Handy–Bessis bounds for the well x⁶ − 3x³ − 0.1x

A particle on the whole line has H = p² + V, with V = x⁶ − 3x³ − 0.1x and ħ = 2m = 1. Bound the lowest level, E₀.

Bounds, including derived ones, are rounded outwards (lower ones down, upper ones up). Widths come from the printed numbers.

The lowest state has no node, so μₜ = ∫xᵗψ dx are the moments of a positive measure. For a test function h, (H − E)h = R with
  R = −h″ + (x⁶ − 3x³ − 0.1x − E)h.
At E = E₀, ∫Rψ dx = 0. Taking h = xᵗ gives
  μₜ₊₆ − 3μₜ₊₃ − 0.1μₜ₊₁ − Eμₜ − t(t − 1)μₜ₋₂ = 0
With μ₀ = 1, in terms of E, μ₁, μ₂, μ₃, μ₄ and μ₅,
  μ₆ = E + 0.1μ₁ + 3μ₃
  μ₇ = Eμ₁ + 0.1μ₂ + 3μ₄
  μ₈ = 2 + Eμ₂ + 0.1μ₃ + 3μ₅
  μ₉ = 3E + 6.3μ₁ + 9μ₃ + Eμ₃ + 0.1μ₄

Their Hankel matrix must be positive. For instance,
  μ₄μ₆ − μ₅² = Eμ₄ + 0.1μ₁μ₄ + 3μ₃μ₄ − μ₅² ≥ 0
  μ₆μ₈ − μ₇² = 2E + 0.2μ₁ + E²μ₂ + 6μ₃ + 0.1Eμ₃ + 3Eμ₅ − E²μ₁² − 0.1Eμ₁μ₂ + 0.01μ₁μ₃ − 6Eμ₁μ₄ + 0.3μ₁μ₅ − 0.01μ₂² + 3Eμ₂μ₃ − 0.6μ₂μ₄ + 0.3μ₃² + 9μ₃μ₅ − 9μ₄² ≥ 0
Where that fails, some h has R > 0, which the integral above forbids at E₀. At E = −0.5,
  h = x⁶ − 5x⁴ − 5x³ + 2x² + 15x + 24
  h″ = 30x⁴ − 60x² − 30x + 4
  R = x¹² − 5x¹⁰ − 8x⁹ + 2x⁸ + 29.9x⁷ + 39.5x⁶ − 5.5x⁵ − 77x⁴ − 74.7x³ + 59.5x² + 35.1x + 8
R is positive, with minimum 1.3 at x ≈ 1.12. As h > 0 too, the local energy E + R/h exceeds E, and E₀ > −0.5 (Barta).
At E = 1.6,
  h = x⁶ − 2x⁵ − 10x⁴ + 15x³ + 50x² − 30x − 70
  h″ = 30x⁴ − 40x³ − 120x² + 90x + 100
  R = x¹² − 2x¹¹ − 10x¹⁰ + 12x⁹ + 56x⁸ − 0.1x⁷ − 116.4x⁶ − 145.8x⁵ + 74.5x⁴ + 221x³ + 43x² − 35x + 12
R is positive, with minimum 7.3 at x ≈ −0.901. Here h changes sign at x ≈ −1.21 and 1.58. Kept only where h < 0, so that hR < 0, the test function is a trial state of energy below E, so E₀ < 1.6.
The table has the best bounds found as more moments are used, each with an exactly checked h. Diagonalization guides the search for E. The interval's width is relative to the first excitation energy, E₁ − E₀ ≈ 3.12.

moments up to | matrix size | E₀ | width | seconds
x⁶ | 4 | ≥ −2.4 | — | 0.02
x⁸ | 5 | ≥ −2.4 | — | 0.02
x¹⁰ | 6 | ≥ −1.4 | — | 0.02
x¹² | 7 | [−0.3, 1.3] | 0.51 | 0.03
x¹⁴ | 8 | [−0.2, 0.81] | 0.32 | 0.04
x¹⁶ | 9 | [0.09, 0.55] | 0.15 | 0.05
x²⁰ | 11 | [0.320, 0.407] | 0.028 | 0.07
x²⁴ | 13 | [0.3641, 0.380] | 0.0051 | 0.1
x²⁸ | 15 | [0.3667, 0.3694] | 8.7×10⁻⁴ | 0.1
x³² | 17 | [0.36835, 0.36878] | 1.4×10⁻⁴ | 0.2
x⁴⁰ | 21 | [0.368555, 0.3685653] | 3.3×10⁻⁶ | 0.4

Any positive factor may multiply both the measure and the test function, which changes the recursion. With moments up to x²⁰, and factors scaled to the diagonalized state's size:

factor | E₀ | width
exp(−0.2x²) | [0.346, 0.413] | 0.021
exp(−0.4x²) | [0.354, 0.407] | 0.017
exp(−x²) | [0.344, 0.377] | 0.011
exp(−0.07x⁴) | [0.3645, 0.380] | 0.0050
exp(−0.2x⁴) | [0.3674, 0.3695] | 6.7×10⁻⁴
exp(−0.4x⁴) | ≤ 0.376 | —

With the factor exp(−0.2x⁴),
  R = −h″ + 1.6x³h′ + (0.36x⁶ − 3x³ + 2.4x² − 0.1x − E)h
  0.36μₜ₊₆ − 3μₜ₊₃ + 0.8(2t + 3)μₜ₊₂ − 0.1μₜ₊₁ − Eμₜ − t(t − 1)μₜ₋₂ = 0
At E = 0.34,
  h = x⁸ − 8x⁶ − x⁵ + 21x⁴ − 6x³ − 21x² + 86x + 121
  h′ = 8x⁷ − 48x⁵ − 5x⁴ + 84x³ − 18x² − 42x + 86
  h″ = 56x⁶ − 240x⁴ − 20x³ + 252x² − 36x − 42
  R = 0.36x¹⁴ − 2.88x¹² − 3.36x¹¹ + 22.76x¹⁰ + 21.74x⁹ − 100.9x⁸ − 41.64x⁷ + 193.18x⁶ + 18.04x⁵ − 142.14x⁴ + 5.14x³ + 36.94x² − 5.34x + 0.86
R is positive, with minimum 0.42 at x ≈ 0.797. Also h > 0, so E₀ > 0.34.
At E = 0.48,
  h = x⁶ − 3.5x⁴ + 2x³ + 5x² − 20x − 26.6
  h′ = 6x⁵ − 14x³ + 6x² + 10x − 20
  h″ = 30x⁴ − 42x² + 12x + 10
  R = 0.36x¹² − 1.26x¹⁰ − 2.28x⁹ + 13.8x⁸ + 3.2x⁷ − 46.856x⁶ − 0.25x⁵ + 59.48x⁴ − 1.66x³ − 22.24x² + 0.26x + 2.768
R is positive, with minimum 0.17 at x ≈ 0.522. Here h changes sign at x ≈ −1.41 and 2.17, so E₀ < 0.48.

moments up to | E₀ with this factor | width | seconds
x⁶ | ≥ −1.0 | — | 0.01
x⁸ | [−0.06, 2.6] | 0.85 | 0.02
x¹⁰ | [0.11, 0.74] | 0.20 | 0.02
x¹² | [0.18, 0.45] | 0.087 | 0.02
x¹⁴ | [0.349, 0.43] | 0.026 | 0.03
x¹⁶ | [0.358, 0.377] | 0.0061 | 0.04
x²⁰ | [0.3674, 0.3695] | 6.7×10⁻⁴ | 0.06
x²⁴ | [0.36848, 0.36866] | 5.8×10⁻⁵ | 0.08
x²⁸ | [0.368556, 0.368571] | 4.8×10⁻⁶ | 0.1
x³² | [0.36856219, 0.3685634] | 3.9×10⁻⁷ | 0.2

E₀ is concave in the coefficient of x⁶ in V, with slope ⟨x⁶⟩. The same method gives E₀ ≥ 0.3289656 at 0.97 and E₀ ≥ 0.4057082 at 1.03. The chords to E₀ ≤ 0.3685634 at 1 put ⟨x⁶⟩ in [1.238, 1.320], and diagonalization gives 1.278.

Perturbation theory about the oscillator 4x², whose lowest state is exp(−x²), multiplies that state by 1 + h₁ + h₂ + …, with
  h₁ = (768x + 735x² + 480x³ − 150x⁴ − 80x⁶)/1920
Its partial sums, of the terms as rounded, compare with the best bounds on E₀ as follows.

order | energy term | sum | (sum − nearer bound)/(E₁ − E₀)
0 and 1 | 79/64 ≈ 1.234 | 1.234 | 0.28
2 | ≈ −0.527 | 0.707 | 0.11
3 | ≈ 0.269 | 0.976 | 0.19
4 | ≈ −2.942 | −1.966 | −0.75
5 | ≈ 24.385 | 22.419 | 7.1
6 | ≈ −310.936 | −288.517 | −93

Let E* be the lowest level for V = x⁶ − 1.5x³ − 0.1x. With test functions exp(−0.2x⁴) h,
  R = −h″ + 1.6x³h′ + (0.36x⁶ − 1.5x³ + 2.4x² − 0.1x − E)h
  0.36μₜ₊₆ − 1.5μₜ₊₃ + 0.8(2t + 3)μₜ₊₂ − 0.1μₜ₊₁ − Eμₜ − t(t − 1)μₜ₋₂ = 0
  μ₆ = (50E + 5μ₁ − 120μ₂ + 75μ₃)/18
  μ₇ = (50Eμ₁ + 5μ₂ − 200μ₃ + 75μ₄)/18
  μ₈ = (100 + 50Eμ₂ + 5μ₃ − 280μ₄ + 75μ₅)/18
At E = −0.1,
  h = 1
  h′ = 0
  h″ = 0
  R = 0.36x⁶ − 1.5x³ + 2.4x² − 0.1x + 0.1
R is positive, with minimum 0.099 at x ≈ 0.0213. Also h > 0, so E* > −0.1.
At E = 1.1,
  h = x⁶ − 5x⁴ + 2.4x³ + 15x² − 11x − 31
  h′ = 6x⁵ − 20x³ + 7.2x² + 30x − 11
  h″ = 30x⁴ − 60x² + 14.4x + 30
  R = 0.36x¹² − 1.8x¹⁰ − 0.636x⁹ + 17.4x⁸ + 3.44x⁷ − 59.86x⁶ − 4.72x⁵ + 75.76x⁴ − 1.64x³ − 29.8x² + 0.8x + 4.1
R is positive, with minimum 0.44 at x ≈ −0.506. Here h changes sign at x ≈ −1.64 and 1.89, so E* < 1.1.
Moments up to x³² put E* in [0.9709188, 0.9709207], and E* − E₀ in [0.60235540, 0.60235851].